Testing a local energy checked on a grid for a Coulomb-plus-quadratic potential in three dimensions

(a) A particle in three dimensions has H = −∇² + V with V = r²/4 − 1/r (ħ²/2m = 1). E₀ is its lowest energy with angular momentum ℓ = 1. Writing ψ = rYf(r), with Y a spherical harmonic, makes f a radial function in 5 dimensions, with ∇²f = f″ + 4f′/r and weight r⁴. Let C be the least value of Hξ/ξ at r = 1/2, 1 and 2, where ξ > 0 stands for f and has −ξ′/ξ = r/2 + 1/4. Prove or refute the claim E₀ ≥ C.
(b) As in (a), with V = r²/4 − 2/r and −ξ′/ξ = r/2 + 1/2.

Bounds are rounded outwards (lower ones down, upper ones up). Gaps and percentages come from the rounded numbers as printed.

(a) The local energy is r²/4 − 1/r + (5/2 + 1/r) − (r²/4 + r/4 + 1/16) = 39/16 − r/4, with the values
  r = 1/2: −1/8 + 39/16 = 37/16
  r = 1: −1/4 + 39/16 = 35/16
  r = 2: −1/2 + 39/16 = 31/16
so C = 31/16 = 1.9375. But at r = 9 it is −9/4 + 39/16 = 3/16, which is lower, so Barta's inequality with ξ does not give C.

For real W(r), integrating ‖f′ + Wf‖² by parts gives H = A†A + U, with A = d/dr + W and U = V + div W − W², where div W = W′ + 4W/r (it is enough to treat f that vanish near r = 0). As A†A ≥ 0, E₀ ≥ inf U, and a number lies under U if the difference can be written with no negative term. With W = kr + b + a/r, U = (1/4 − k²)r² − 2bkr − 2ak − b² + 5k + (−2ab + 4b − 1)/r + (3a − a²)/r², and inf U is largest near a = 0.0478, b = 0.158 and k = 0.478. For W = 19r/40 + 13/80 + 9/(200r),
  div W = 19/8 + 13/(20r) + 27/(200r²) and W² = 361r²/1600 + 247r/1600 + 2213/32000 + 117/(8000r) + 81/(40000r²)
  U = 39r²/1600 − 247r/1600 + 73787/32000 − 2917/(8000r) + 5319/(40000r²)
  r²(U − 971/500) = 39r⁴/1600 − 247r³/1600 + 11643r²/32000 − 2917r/8000 + 5319/40000 = (39/1600)(r² − 19r/6 + 11/5)² + (1/96)(r − 6/5)² + 7r²/4000 ≥ 0
so E₀ ≥ 971/500 = 1.942. That exceeds C, so the claim is true here.

Upper bound. The mean energy of any trial state is at least E₀. The state f = e^(−a²r²/2) has ⟨rⁿ⁺²⟩/⟨rⁿ⟩ = (n + 5)/(2a²) and ⟨r⟩ = 8/(3√π·a), and kinetic energy 5a²/2. So ⟨H⟩ = 5a²/2 + 5/(8a²) − 4a/(3√π), which has a minimum near a = 0.748, and a = 3/4 gives E₀ ≤ 45/32 + 10/9 − 1/√π = 725/288 − 1/√π < 1.9532.

So 1.9420 ≤ E₀ ≤ 1.9532, a gap of 0.80% of the kinetic energy (1.40). Numerically (uncertified) E₀ ≈ 1.94918. On the same scale the lower bound misses it by 0.51%, and the upper by 0.29%. C = 1.9375 lies below the numerical E₀ by 0.83% of that scale.

(b) The local energy is r²/4 − 2/r + (5/2 + 2/r) − (r²/4 + r/2 + 1/4) = 9/4 − r/2, with the values
  r = 1/2: −1/4 + 9/4 = 2
  r = 1: −1/2 + 9/4 = 7/4
  r = 2: −1 + 9/4 = 5/4
so C = 5/4 = 1.25. But at r = 7 it is −7/2 + 9/4 = −5/4, which is lower, so Barta's inequality with ξ does not give C.

With W = br + a, U = (1/4 − b²)r² − 2abr + 5b − a² + (4a − 2)/r, and inf U is largest near a = 0.500 and b = 0.389. For W = 2r/5 + 1/2,
  div W = 2 + 2/r and W² = 4r²/25 + 2r/5 + 1/4
  U = 9r²/100 − 2r/5 + 7/4
  U − 47/36 = 9r²/100 − 2r/5 + 4/9 = (9/100)(r − 20/9)² ≥ 0
so E₀ ≥ 47/36 > 1.305. That exceeds C, so the claim is true here.

Upper bound. The state f = e^(−a²r²/2) has ⟨rⁿ⁺²⟩/⟨rⁿ⟩ = (n + 5)/(2a²) and ⟨r⟩ = 8/(3√π·a), and kinetic energy 5a²/2. So ⟨H⟩ = 5a²/2 + 5/(8a²) − 8a/(3√π), which has a minimum near a = 0.796, and a = 4/5 gives E₀ ≤ 8/5 + 125/128 − 32/(15√π) < 1.373.

So 1.305 ≤ E₀ ≤ 1.373, a gap of 4.3% of the kinetic energy (1.60). Numerically (uncertified) E₀ ≈ 1.3559. On the same scale the lower bound misses it by 3.2%, and the upper by 1.1%. C = 1.25 lies below the numerical E₀ by 6.6% of that scale.